A lower bound from overlapping impurity models for a C₁₀H₁₀ non-Kekulé diradical with one square in the Hubbard model

The molecule is C₁₀H₁₀, with the SMILES [CH2]C(=C)C=C1C(=C)C=C1[CH2]. Its 10 carbons, numbered in that order, have one π orbital each, and the 10 bonds are 1–2–3, 4–5–6–7, 8–9–10, 2–4, 5–9 and 6–8. The Hamiltonian is H = −t Σ hᵢⱼ + U Σ nᵢ↑nᵢ↓, where hᵢⱼ = Σσ (c†ᵢσ cⱼσ + h.c.) hops along a bond. Here t = 1 and U = 1.5, so energies are in units of t.

We bound E₀, the lowest energy of this finite lattice model with 10 π electrons, by writing H as small impurity models plus free electrons.

Bounds are rounded outwards (lower ones down, upper ones up). Gaps and their percentages come from the printed numbers.

The Hückel levels are ±2.376, ±1.732, ±1, ±0.595 and 0 (twice), so 10 free electrons leave an open shell, with two in the two orbitals at 0. The best determinant found, which breaks spin symmetry with |n↑ − n↓| up to 0.65, gives −8.094 and a Lanczos vector of spin 0 over 63,504 determinants gives E₀ ≤ −8.441. The difference, 0.347, serves as the correlation energy.

Let P be the spin-summed density matrix of free electrons at a temperature τ. For τ = 0.3, the best of seven tried for single atoms, the chemical potential is 0.00 and the occupations, each rounded from its full value, are over 1.99, 1.99, 1.93, 1.76, 1.00 (×2), 0.24, 0.07, 0.01 and under 0.01. In P, atom i is tied to just one other orbital, its bath fᵢ ∝ Σ Pᵢⱼcⱼ over j ≠ i. Since 1.5n↑n↓ = 0.75(n − 1)² + 0.75(n − 1), we take from H, for each atom, the two-orbital piece 0.75(nᵢ − 1)² − vΣσ(c†ᵢσfᵢσ + h.c.), with fᵢ normalized. What remains has no interaction, and the lowest energies of all the parts add up to a lower bound, although the fᵢ overlap. A piece's lowest energy is 0.375 − √(0.140625 + 4v²). Below, fᵢ is row i of 100P, rounded and without its smallest entries, for the first of the equivalent atoms; v is tuned; and the slack is the piece's mean in the symmetry-averaged trial state less its bound.

atoms | fᵢ ∝ | v | energy ≥ | slack
1, 3 | 61c₂ − 16c₅ + 8c₈ + 4c₇ + 4c₁₀ | 0.16 | −0.1180 | 0.088
2 | 61c₁ + 61c₃ + 45c₄ − 4c₆ − 4c₉ | 0.84 | −1.3464 | 0.041
4 | 69c₅ + 45c₂ − 24c₈ − 12c₇ − 12c₁₀ | 0.37 | −0.4546 | 0.040
5 | 69c₄ + 36c₆ + 36c₉ − 16c₁ − 16c₃ | 0.4 | −0.5086 | 0.046
6, 9 | 71c₇ + 49c₈ + 36c₅ − 22c₁₀ − 4c₂ | 0.75 | −1.1712 | 0.037
7, 10 | 71c₆ − 22c₉ − 12c₄ + 4c₁ + 4c₃ | 0.22 | −0.2032 | 0.084
8 | 49c₆ + 49c₉ − 24c₄ + 8c₁ + 8c₃ | 0.22 | −0.2032 | 0.106

The 10 pieces add up to at least −5.4976. H's one-body matrix less theirs has eigenvalues e = ±1.252, ±0.592, ±0.003 (twice) and 0 (twice), and the remainder is Σ e(n − 1) over those orbitals. With 10 electrons Σ e(n − 1) is at least −3.701, so E₀ ≥ −3.701 − 5.4976 = −9.1986. The 10 pieces' slacks add up to 0.651, which is 86% of the 0.7576 between this and the upper bound.

With P unrounded, τ sets how far the baths reach. A piece can also be a bond with its baths (orthogonalized to it and each other), any one-body terms and tuned shares of U. Each bound is found and verified in about 0.3 s for atoms and 1.0 s for bonds, and gaps are shares of the correlation energy.

τ | neighbours' share of Σ Pᵢⱼ², i ≠ j | E₀ ≥ from 10 atoms | gap | E₀ ≥ from 10 bonds | gap
0.1 | 88% | −9.215 | 223% | −8.689 | 71%
0.2 | 90% | −9.197 | 218% | −8.688 | 71%
0.3 | 92% | −9.189 | 216% | −8.690 | 72%
0.5 | 96% | −9.293 | 246% | −8.681 | 69%
0.7 | 98% | −9.426 | 284% | −8.675 | 67%
1 | 99% | −9.551 | 320% | −8.695 | 73%
2 | 99.9% | −9.688 | 359% | −8.767 | 94%

At τ = 0.7, the 14 connected triples with their baths (up to six orbitals, 39 s) give E₀ ≥ −8.553, a gap of 32%. Without baths, the bounds and gaps are −11.407 (855%) for atoms, −10.390 (562%) for bonds, −9.679 (357%) for triples and −8.978 (155%) for connected sets of four. At best, −8.553 ≤ E₀ ≤ −8.441. At other U, the best of those temperatures give:

U | best determinant | E₀ ≤ | τ | E₀ ≥ from atoms | gap | τ | E₀ ≥ from bonds | gap
0.5 | −10.2695 | −10.3142 | 0.1 | −10.5831 | 602% | 0.1 | −10.3833 | 155%
1 | −9.157 | −9.327 | 0.2 | −9.841 | 302% | 0.1 | −9.479 | 89%
2 | −7.124 | −7.651 | 0.3 | −8.619 | 184% | 0.7 | −7.950 | 57%
4 | −4.494 | −5.322 | 0.7 | −6.819 | 181% | 1 | −5.755 | 52%
8 | −2.431 | −3.090 | 2 | −4.481 | 211% | 2 | −3.470 | 58%